Inner projections for two particles on a sphere, with Rydberg-dressed repulsion

Two spin-½ fermions on the surface of a sphere in ℝ³ have H = −½(∇₁² + ∇₂²) + V, with V = 50/(1 + r⁶) along the chord r, for unit radius. E is the lowest level of symmetry ³Dᵉ, whose states are functions of r times x₁y₁ − x₂y₂.

Bounds are rounded outwards (lower ones down, upper ones up). Gaps come from the printed numbers.

Write the state as f(r) times the free state with orbital momenta 0 and 2. On f, H = 3 + K + V, and means ⟨…⟩ have the weight r³(4 − r²) on [0, 2]. Here Krᵏ = ¼k(k + 6) rᵏ − k(k + 2) rᵏ⁻², so Kr² = −8 + 4r² and Kr³ = −15r + (27/4)r³. Its levels are 0, 4, 10, … ⟨Krᵏ⟩ = 0 and ⟨r⟩ = 48/35 give ⟨r²⟩ = 2, ⟨r³⟩ = 64/21, ⟨r⁴⟩ = 24/5, ⟨r⁵⟩ = 256/33, ⟨r⁶⟩ = 64/5, ⟨r⁷⟩ = 3072/143, ⟨r⁸⟩ = 256/7, ⟨r⁹⟩ = 4096/65, ⟨r¹⁰⟩ = 768/7, ⟨r¹¹⟩ = 16384/85 and ⟨r¹²⟩ = 1024/3.

Schwarz's inequality gives V ≥ |g⟩⟨g|/⟨g²/V⟩ for any g. Choosing g = (K − ε)f makes this weaker repulsion solvable: it lifts as many of K's levels above ε as the quadratic form G = ⟨fg⟩ + ⟨g²/V⟩ has negative directions. Try f = 1, with Kf = 0 and 1/V = (1 + r⁶)/50:
⟨(1 + r⁶)f²⟩ = ⟨1 + r⁶⟩ = 1 + 64/5 = 69/5.
So G = (69/250)ε² − ε, negative from 0 to 3.623. Hence E − 3 ≥ 3.623.

At ε = 3.945, one level must be lifted:
f = 1 + 8.5r² − 15r³
g = −71.945 + 225r + 0.4675r² − 42.075r³
⟨fg⟩ ≈ ⟨−71.945 + 225r − 611.065r² + 2949.6r³ − 3371.0263r⁴ − 364.65r⁵ + 631.125r⁶⟩ ≈ −2927.57
⟨g²/V⟩ ≈ ⟨103.52166 − 647.505r + 1011.1546r² + 125.29094r³ − 378.67063r⁴ − 0.7868025r⁵ + 138.92777r⁶ − 647.505r⁷ + 1011.1546r⁸ + 125.29094r⁹ − 378.67063r¹⁰ − 0.7868025r¹¹ + 35.406113r¹²⟩ ≈ 2926.85.
G ≈ −0.72 < 0, so E − 3 ≥ 3.945. Bazley's projection on 1, 2, 4, 8 and 16 of K's eigenfunctions gives 3.623, 3.786, 3.9623, 3.964494 and 3.964515537.

Building f from the first n of 1, r², r³, …, with Rayleigh–Ritz in the same, encloses E − 3. Gaps are relative to V's shift of this level, about 3.96.
n | lower | upper | gap | time
2 | 3.78 | 4.28 | 13% | 10 ms
3 | 3.945 | 3.970 | 0.63% | 0.18 s
4 | 3.9587 | 3.9682 | 0.24% | 0.095 s
6 | 3.96414 | 3.96466 | 0.013% | 30 ms
8 | 3.964483 | 3.964523 | 0.0010% | 40 ms
12 | 3.96451518 | 3.96451558 | 1.0×10⁻⁵% | 70 ms
16 | 3.9645155354 | 3.9645155435 | 2.0×10⁻⁷% | 0.13 s
So, with Bazley's lower bound, 6.964515537 ≤ E ≤ 6.9645155435.